A trapped atom with Weyl spin–orbit coupling

A spin-½ particle in three continuum dimensions has H = ½p² + ½r² + 2σ·p + ½σ·L, with Pauli matrices σ and ħ = m = 1. Enclose E, the third level of total angular momentum J = 5/2.

Bounds, including intermediate ones, are rounded outwards (lower ones down, upper ones up). Relative gaps come from the printed numbers.

The oscillator states (n, ℓ) in this sector have ℓ = 2 or 3, and energy 2n + ℓ + 3/2. On them σ·L = 2 and −4. The term in σ·p joins (n, 2) to (n, 3), with the squared element 4(n + 7/2), and (n, 3) to (n + 1, 2), with 4(n + 1). The sector is a chain with energies aᵢ and bonds bᵢ from i to i + 1:
i | n, ℓ | aᵢ | bᵢ²
0 | 0, 2 | 4.5 | 14
1 | 0, 3 | 2.5 | 4
2 | 1, 2 | 6.5 | 18
3 | 1, 3 | 4.5 | 8
4 | 2, 2 | 8.5 | 22
5 | 2, 3 | 6.5 | 12
6 | 3, 2 | 10.5 | 26
7 | 3, 3 | 8.5 | 16
8 | 4, 2 | 12.5 | 30
9 | 4, 3 | 10.5 | 20
10 | 5, 2 | 14.5 | 34
11 | 5, 3 | 12.5 | 24
12 | 6, 2 | 16.5 | 38
13 | 6, 3 | 14.5 | 28

Cutting the chain gives upper bounds. For lower bounds, Cauchy–Schwarz trades each bond b of the tail for shifts −w and −b²/w of its two sites. If the tail then stays above ε, there are at most as many levels below ε as negative pivots dᵢ = aᵢ − ε − bᵢ²/dᵢ₊₁.

Keep 6 sites, with w alternating between 3 and 5.6 from b₅ on. Site 6 becomes 10.5 − 5.6 − 12/3 ≥ 0.9, and site 7 becomes 8.5 − 3 − 26/5.6 ≥ 0.8. Every two sites these rise by 0.67 and 1.3. At ε = 0.8:
  d₅ = 5.7 − 3 ≈ 2.70
  d₄ = 7.7 − 22/2.70 ≈ −0.4481
  d₃ = 3.7 + 8/0.4481 ≈ 21.55
  d₂ = 5.7 − 18/21.55 ≈ 4.865
  d₁ = 1.7 − 4/4.865 ≈ 0.878
  d₀ = 3.7 − 14/0.878 ≈ −12
With two negative pivots, E ≥ 0.8. The plain cut at ε = 3.4 has
  d₅ = 3.1
  d₄ = 5.1 − 22/3.10 ≈ −1.996774
  d₃ = 1.1 + 8/1.996774 ≈ 5.10646
  d₂ = 3.1 − 18/5.10646 ≈ −0.42495
  d₁ = −0.9 + 4/0.42495 ≈ 8.513
  d₀ = 1.1 − 14/8.513 ≈ −0.54
With three negative pivots, E ≤ 3.4.

Keep 12 sites, with w alternating between 2.2 and 3.6 from b₁₁ on. Site 12 becomes 16.5 − 3.6 − 24/2.2 ≥ 1.990, and site 13 becomes 14.5 − 2.2 − 38/3.6 ≥ 1.744. Every two sites these rise by 0.18 and 0.89. At ε = 1.656:
  d₁₁ = 10.844 − 2.2 ≈ 8.644
  d₁₀ = 12.844 − 34/8.644 ≈ 8.910635817
  d₉ = 8.844 − 20/8.910635817 ≈ 6.599491257
  d₈ = 10.844 − 30/6.599491257 ≈ 6.29819505
  d₇ = 6.844 − 16/6.29819505 ≈ 4.30358963
  d₆ = 8.844 − 26/4.30358963 ≈ 2.8025318
  d₅ = 4.844 − 12/2.8025318 ≈ 0.5621574
  d₄ = 6.844 − 22/0.5621574 ≈ −32.29095
  d₃ = 2.844 + 8/32.29095 ≈ 3.091747
  d₂ = 4.844 − 18/3.091747 ≈ −0.97795
  d₁ = 0.844 + 4/0.97795 ≈ 4.9342
  d₀ = 2.844 − 14/4.9342 ≈ 0.0067
With two negative pivots, E ≥ 1.656. The plain cut at ε = 1.668 has
  d₁₁ = 10.832
  d₁₀ = 12.832 − 34/10.832 ≈ 9.69315
  d₉ = 8.832 − 20/9.69315 ≈ 6.76869
  d₈ = 10.832 − 30/6.76869 ≈ 6.39983
  d₇ = 6.832 − 16/6.39983 ≈ 4.33193
  d₆ = 8.832 − 26/4.33193 ≈ 2.83006
  d₅ = 4.832 − 12/2.83006 ≈ 0.59181
  d₄ = 6.832 − 22/0.59181 ≈ −30.342
  d₃ = 2.832 + 8/30.342 ≈ 3.09566
  d₂ = 4.832 − 18/3.09566 ≈ −0.9826
  d₁ = 0.832 + 4/0.9826 ≈ 4.903
  d₀ = 2.832 − 14/4.903 ≈ −0.023
With three negative pivots, E ≤ 1.668.

In exact arithmetic, with gaps relative to the oscillator energy 1:
sites | first w | lower | upper | relative gap | seconds
3 | 5.5 | −0.9 | 8.4 | 9.3 | 0.03
4 | 2.5 | −0.2 | 7.2 | 7.4 | 0.03
5 | 5.8 | 0.0 | 6.9 | 6.9 | 0.03
6 | 3 | 0.8 | 3.4 | 2.6 | 0.03
8 | 2.7 | 1.61 | 2.11 | 0.50 | 0.04
10 | 2.3 | 1.652 | 1.745 | 0.093 | 0.03
12 | 2.2 | 1.656 | 1.668 | 0.012 | 0.04
15 | 3.3 | 1.65681 | 1.65698 | 1.7e-4 | 0.04
18 | 2.1 | 1.65681935 | 1.65682014 | 7.9e-7 | 0.04
22 | 2 | 1.65681939406 | 1.65681939430 | 2.4e-10 | 0.05

The eigenstate's weights on sites 0 to 11 are about 0.0418, 0.0241, 0.1005, 0.1893, 0.0015, 0.1011, 0.1544, 0.2167, 0.0873, 0.0600, 0.0150 and 0.0067, with the rest further along (uncertified).

The lowest level at four values of J:
J | without σ·p | lower | upper
1/2 | 1.5 | −1.83193 | −1.83192
3/2 | 2 | −1.51680 | −1.51679
5/2 | 2.5 | −1.13593 | −1.13592
7/2 | 3 | −0.71862 | −0.71861
Of these, J = 1/2 is the lowest.